Zero-point energy of ³⁵Cl₂⁺ from local energies

The ²Π state of ³⁵Cl₂⁺, not rotating and with electron spin ignored, is modelled in cm⁻¹ on the whole line by

H = −2.786 d²/dx² + V, V = 36190y² − 1300y³ + 1000y⁴, y = 1 − e⁻ˣ < 1.

Here x = 1.7(r − 1.907) for a bond length r in Å, and the reduced mass 17.484 u gives the kinetic coefficient K = 2.786. V was fitted to CCSD(T)/def2-TZVPP energies from 1.71 to 2.21 Å (rms error 0.2 cm⁻¹ about its unrounded minimum) and made to keep a single well outside that range; the rounded numbers define H.

Enclose the lowest eigenvalue E₀, and test the spectroscopic formulas for ³⁵Cl₂⁺ against it. All claims are about this model, not about experiment.

Bounds, including any figure marked "at least", are rounded outwards (lower ones down, upper ones up). Slacks and percentages come from the printed numbers.

Expanding, V = 36190(x² − 1.036x³ + 0.6648x⁴ + …). Perturbation theory then gives levels Y₀₀ + ωₑ(v + ½) − ωₑxₑ(v + ½)², with ωₑ = 2√(2.786·36190) = 635.060123, ωₑxₑ = 2.827383 and Dunham's constant Y₀₀ = 0.040592.

A Morse curve D(y − η)² has levels (2v + 1)√(KD)(1 − η) − K(v + ½)². With D = 35770 and η = 3×10⁻⁵, V minus that curve is about −3.219×10⁻⁵ + 2.146y + 420y² − 1300y³ + 1000y⁴, which is at least −0.003 (lowest at y = −0.003). So

E₀ ≥ √(2.786·35770)·0.99997 − 2.786/4 − 0.003 ≥ 314.97.

For A = d/dx + W(y), H = K A†A + U with U = V − KW² + K(1 − y)dW/dy, so E₀ ≥ min U. A linear W repeats the Morse comparison. A term wy² in W would cancel the −1300y³ at w ≈ −2.05, and keeps U bounded below for |w| < √(1000/2.786) = 18.9. Take

W = −0.51795 + 113.996y − 2.046y²,
U ≈ 316.8454 + 0.001272y − 8.82y² − 0.41y³ + 988.3y⁴.

U has minima 316.8258 at y = −0.067 and 316.8257 at y = 0.067, so E₀ ≥ 316.825. That removes 98% of the Morse bound's slack. It is still 0.039 under the best upper bound below, 316.8635935. In an uncertified grid solution the discarded K⟨A†A⟩ accounts for 1.2×10⁻⁵ cm⁻¹, and the rest is the mean of U above the bound.

From above, take φ = exp(−113.47x − 114e⁻ˣ). Integrating by parts, 228⟨yⁿ⁺¹⟩ = (1.06 − n)⟨yⁿ⟩ + n⟨yⁿ⁻¹⟩, so ⟨y⟩ = 0.004649, ⟨y²⟩ = 0.00438718837, ⟨y³⟩ = 2.2694×10⁻⁵ and ⟨y⁴⟩ = 5.7533×10⁻⁵. The kinetic energy is 2.786·113.47/2, and

E₀ ≤ ⟨H⟩ ≈ 158.063710 + 158.772347 − 0.029503 + 0.057533, at most 316.86409.

The local energy Hφ/φ ≈ 316.821 + 19.06y − 16.86y² − 1300y³ + 1000y⁴ has variance σ² = 0.94876. Also V ≥ 35700y², which puts E₁ above 939.8. Temple's inequality, E₀ ≥ ⟨H⟩ − σ²/(E₁ − ⟨H⟩), then lowers ⟨H⟩ by 0.94876/(939.8 − 316.86409) ≈ 0.001523, to E₀ ≥ 316.86256.

Now multiply φ by a polynomial F(y). Any positive ψ gives Barta's bound E₀ ≥ min Hψ/ψ, which is the factorization with W = −ψ′/ψ; a linear program chooses F for it. Temple's bound uses the F of lowest energy (Ritz's). Each slack is the distance below 316.8635935, relative to the anharmonic shift |E₀ − ωₑ/2| = 0.666.

degree ≤ | Barta | slack | Temple | slack | Ritz (upper) | time
0 | 18.12 | 44900% | 316.86256 | 0.16% | 316.86409 | 300 ms
2 | barely better | – | 316.86264 | 0.14% | 316.86405 | 400 ms
4 | 19.02 | 44700% | 316.8635934 | 1.5×10⁻⁵% | 316.8635935 | 600 ms
6 | none better | – | 316.8635934 | 1.5×10⁻⁵% | 316.8635935 | 0.96 s
8 | none better | – | 316.8635934 | 1.5×10⁻⁵% | 316.8635935 | 2.0 s

As x → ∞ (y → 1) the local energy tends to V(1) − Kp² = 35890 − 2.786·113.47² = 19.0216526 for every F that is positive at y = 1, because φ decays faster than the true state. No Barta bound of this form can pass that value.

No Barta bound in the table passes Temple's for φ alone. For ³⁵Cl₂⁺ the best enclosure is 316.8635934 ≤ E₀ ≤ 316.8635935 cm⁻¹. Hence ωₑ/2 = 317.530 is too high by at least 0.66, ωₑ/2 − ωₑxₑ/4 = 316.8232 is too low by at least 0.040 and ωₑ/2 − ωₑxₑ/4 + Y₀₀ = 316.863808 is too high by at least 0.00021.

Gaps and ratios use the printed bounds unless stated. Intermediate decimals and uncertified values are each rounded from full precision. The final lower bound is the table's at degree 4, and the worked certificates are lower rungs.